Temple and Lehmann bounds for a sum of two powers in the s wave

In the continuum in three dimensions, H = −∇² + V(r) (ħ = 1, mass ½), with V(r) = r + 15√r. Bound the lowest level E with ℓ = 0, using N-term polynomials in r times r e^(−2r) or in r² times r e^(−1.25r²) as reduced radial functions. Errors are relative to the kinetic energy.

Bounds are rounded outwards (lower ones down, upper ones up), and Temple's parameter ρ is rounded down. Errors and the gap come from the printed numbers.

Temple's bound, E ≥ ⟨H⟩ − σ²/(ρ − ⟨H⟩) with σ² = ⟨H²⟩ − ⟨H⟩², follows from (H − E)(H − ρ) ≥ 0. It needs a ρ above ⟨H⟩ and no higher than the rest of this sector's spectrum. Interval arithmetic shows V ≥ 27.395 − 0.04526896/sinh²(0.68r) − 18.64715856 sech²(0.68r). That Pöschl–Teller potential, a constant plus α²s(s − 1)/sinh²(αr) − α²b(b + 1) sech²(αr) with α = 0.68, s = 0.89 and b = 5.87, adds −α²(b − s − 2n)² to that constant for n nodes. It therefore has its second level at 27.395 − (0.68·2.98)² ≈ 23.289, so take ρ = 23.2. For reference, node counting gives 16.7535921 < E < 16.7535922, with a kinetic energy near 3.50. The tables give the N-term Ritz upper bound, that state's variance and Temple bound, and Lehmann's lower bound. Brackets give errors from the middle of the node count's interval.

For u = r e^(−2r), Hu/u = 4/r − 4 + 15√r + r. ⟨1/r⟩ = 2, ⟨√r⟩ = 15√π/32 ≈ 0.830838 and ⟨r⟩ = 3/4 = 0.75, so ⟨H⟩ ≈ 17.21257. The square is 16/r² − 32/r + 120/√r + 24 − 120√r + 217r + 30r^(3/2) + r², so ⟨H²⟩ ≈ 128.0000 − 64.0000 + 159.5208 + 24.0000 − 99.7005 + 162.7500 + 21.8095 + 0.7500 ≈ 333.1298 and σ² ≈ 36.857. Temple subtracts 36.857/5.9874 ≈ 6.156.
With u normalized and ru added, the matrices of 1, H and H² are S ≈ [[1, 0.75], [0.75, 0.75]], H ≈ [[17.2126, 12.6547], [12.6547, 14.2053]] and G ≈ [[333.13, 197.656], [197.656, 286.063]]. From the unrounded entries, Ritz's equation is λ² − 43.3741λ + 449.961 ≈ 0. Lehmann's bound, the best Temple bound in the span, is the root below ρ of det(G − ρH − λ(H − ρS)), here λ² − 129.370λ + 1865.57 ≈ 0.
N | Ritz | its σ² | its Temple bound | Lehmann
1 | 17.22 (13%) | 36.86 | 11.05 (163%) | 11.05 (163%)
2 | 17.18 (12%) | 25.1 | 13.01 (107%) | 16.53 (6.4%)
3 | 16.824 (2.0%) | 1.86 | 16.53 (6.4%) | 16.726 (0.79%)
4 | 16.7589 (0.15%) | 0.813 | 16.63 (3.5%) | 16.732 (0.62%)
6 | 16.7556 (0.057%) | 0.238 | 16.718 (1.0%) | 16.7484 (0.15%)
8 | 16.753621 (0.00082%) | 0.01303 | 16.7515 (0.060%) | 16.75317 (0.012%)
At N = 8 (90 ms), the Ritz state's innermost 1% of probability carries 89% of σ², and its outermost 1% carries 2%. The node count's ρ = 23.71 would take Lehmann's bound to 16.75344 (0.0043%).

For u = r e^(−1.25r²), Hu/u = 7.5 + 15√r + r − 6.25r². ⟨√r⟩ ≈ 0.824736, ⟨r⟩ = 0.4√10/√π ≈ 0.713650 and ⟨r²⟩ = 3/5 = 0.6, so ⟨H⟩ ≈ 16.8347. The square is 56.25 + 225√r + 240r + 30r^(3/2) − 92.75r² − 187.5r^(5/2) − 12.5r³ + 39.0625r⁴, so ⟨H²⟩ ≈ 56.2500 + 185.5657 + 171.2759 + 19.2909 − 55.6500 − 108.2466 − 7.1365 + 23.4375 ≈ 284.787 and σ² ≈ 1.380. Temple subtracts 1.380/6.365 ≈ 0.2168.
Adding r²u gives S ≈ [[1, 0.6], [0.6, 0.6]], H ≈ [[16.8347, 9.98065], [9.98065, 11.8608]] and G ≈ [[284.787, 166.354], [166.354, 245.923]]. From the unrounded entries, Ritz's equation is λ² − 41.60351λ + 416.9153 ≈ 0. Lehmann's is λ² − 45.48810λ + 479.7917 ≈ 0.
N | Ritz | its σ² | its Temple bound | Lehmann
1 | 16.835 (2.3%) | 1.38 | 16.61 (4.1%) | 16.61 (4.1%)
2 | 16.828 (2.1%) | 1.39 | 16.60 (4.4%) | 16.62 (3.8%)
3 | 16.7609 (0.21%) | 0.3344 | 16.708 (1.3%) | 16.713 (1.2%)
4 | 16.75981 (0.18%) | 0.289 | 16.714 (1.1%) | 16.717 (1.0%)
6 | 16.7551 (0.043%) | 0.118 | 16.736 (0.50%) | 16.737 (0.47%)
8 | 16.75419 (0.017%) | 0.0640 | 16.7442 (0.27%) | 16.7446 (0.26%)
At N = 8 (0.1 s), the Ritz state's innermost 1% of probability carries 48% of σ², and its outermost 1% carries 5%.

With ρ = 23.2, the tables give at best 16.75317 ≤ E ≤ 16.753621, a gap of 0.013%.